Bounds on the magnetization curve of the spin-1 Heisenberg antiferromagnet on the plaquette square lattice, J = (1, 2/3)

Spins 1 sit on the infinite plaquette square lattice. Its 2D cell has four sites (A1 to A4), and A2(0,−1) is A2 shifted by (0,−1) cells. Each cell's eight bonds form two symmetry classes:
class 1, J₁ = 1: A1–A2, A1–A4, A2–A3, A3–A4 (making squares)
class 2, J₂ = 2/3: A1–A2(0,−1), A1–A4(−1,0), A2–A3(−1,0), A3–A4(0,1) (making squares)
H = Σ J Sᵢ·Sⱼ − h Σ Sᶻᵢ counts each bond once, with ħ = 1. Bound the ground-state energy per site e at every h ≥ 0, and the field h* at which all spins become polarized.

Decimal bounds and ranges are rounded outwards (lower ends down, upper ends up). Gaps and the trial energy's size come from the rounded bounds.

Let c₁, c₂ be the mean of ⟨S·S⟩ over each class, and m that of ⟨Sᶻ⟩. Then e = c₁ + (2/3)c₂ − hm. A piece with total spin T has Tᶻ ≤ T, so any rising line under its levels, plotted against T, is an operator inequality in Tᶻ. Averaged over the piece's symmetry copies, it holds for these means in any state. S₁, S₂, … are a piece's spins as listed, and a sum of spins shares its letter with its quantum number.

The bond A1–A2 has levels −2, −1, 1 at T = 0, 1, 2, so c₁ ≥ max[−2, 2m − 2, 4m − 3].
The bond A1–A2(0,−1) likewise gives c₂ ≥ max[−2, 2m − 2, 4m − 3].
(a) On the square {A1, A3(−1,0), A2, A4(−1,0)} (opposite corners first), K = S₁+S₂, L = S₃+S₄ and T = K+L give K·L = (1/2)T(T+1) − (1/2)L(L+1) − (1/2)K(K+1). Its lowest level for each T is −6, −5, −3, 0, 4 at T = 0, 1, 2, 3, 4, and Tᶻ averages to 4m. So
  2c₁ + 2c₂ ≥ max[−6, 4m − 6, 8m − 7, 12m − 9, 16m − 12].
(b) The square {A1, A3, A2, A4} (opposite corners first) has the levels of (a), and Tᶻ averages to 4m. So
  4c₁ ≥ max[−6, 4m − 6, 8m − 7, 12m − 9, 16m − 12].
(c) On the four-arm star {A1, A2, A4, A2(0,−1), A4(−1,0)}, K = S₂+S₃+S₄+S₅ and T = S₁+K give S₁·K = (1/2)T(T+1) − (1/2)K(K+1) − 1. Its lowest level for each T is −2, −3, −4, −5, −1, 4 at T = 0, 1, 2, 3, 4, 5, and Tᶻ averages to 5m. So
  2c₁ + 2c₂ ≥ max[−5, 20m − 17, 25m − 21].

Minimizing e under these, with c₁ ≤ 1, c₂ ≤ 1 and |m| ≤ 1, gives a broken line:
h | optimal c₁, c₂ | optimal m | e ≥
0 to 1/3 | −3/2, −1 | 0 | −13/6
1/3 to 10/3 | −5/4, −5/4 | 1/4 | −25/12 − (1/4)h
10/3 to 5 | −3/4, −3/4 | 1/2 | −5/4 − (1/2)h
5 to 20/3 | 0, 0 | 3/4 | −(3/4)h
above 20/3 | 1, 1 | 1 | 5/3 − h
As e is concave in h, and its slope is at least −1, only the corners need proof, each by a positive combination of the inequalities:
  h = 0: e = (1/3)c₁ + (2/3)(c₁ + c₂) ≥ −1/2 − 5/3 = −13/6
  h = 1/3: e = (1/3)(c₁ − m) + (2/3)(c₁ + c₂) ≥ −1/2 − 5/3 = −13/6
  h = 10/3: e = (2/3)(c₁ + c₂ − 4m) + (1/3)(c₁ − 2m) ≥ −7/3 − 7/12 = −35/12
  h = 5: e = (2/3)(c₁ + c₂ − 6m) + (1/3)(c₁ − 3m) ≥ −3 − 3/4 = −15/4
  h = 20/3: e = (c₁ − 4m) + (2/3)(c₂ − 4m) ≥ −3 − 2 = −5

Trial states give upper bounds. In the cone state the spins have azimuth 0° at A1, 180° at A2, 0° at A3, 180° at A4 in every cell, and one polar angle θ. So e ≤ −(5/3) sin²θ + (5/3) cos²θ − h cos θ, which is least at cos θ = (3/20)h, up to 1.
State 1 has A1 and A3 down and the rest up: c₁ = −1, c₂ = −1 and m = 0, so e ≤ −5/3.
State 2 has all spins up: c₁ = 1, c₂ = 1 and m = 1, so e ≤ 5/3 − h.

The pieces are added one at a time below. Gaps are relative to 1.666, the size of the trial energy at h = 0. The last column is what the inequalities allow once e is at most the trial energy, before that is rounded.
h | e ≥ from bonds | with (a) | with (b) | with (c) | e ≤ | gap | m over its saturated value
0 | −3.334 | −2.667 | −2.500 | −2.167 | −1.666 (state 1) | 30% | ≤ 0.38
1 | −3.334 | −2.667 | −2.500 | −2.334 | −1.741 (cone) | 36% | ≤ 0.51
2 | −3.334 | −2.667 | −2.584 | −2.584 | −1.966 (cone) | 37% | ≤ 0.60
3 | −3.334 | −2.917 | −2.834 | −2.834 | −2.341 (cone) | 30% | 0.06 to 0.71
4 | −3.667 | −3.334 | −3.250 | −3.250 | −2.866 (cone) | 23% | 0.19 to 0.80
5 | −4.167 | −3.834 | −3.750 | −3.750 | −3.541 (cone) | 13% | 0.37 to 0.88
6 | −4.667 | −4.500 | −4.500 | −4.500 | −4.366 (cone) | 8.0% | 0.61 to 0.95

Above h = 20/3 the lower bound equals the polarized state's energy, so h* ≤ 20/3 < 6.667. The cone is lower than that state up to h = 20/3. So h* = 20/3 exactly.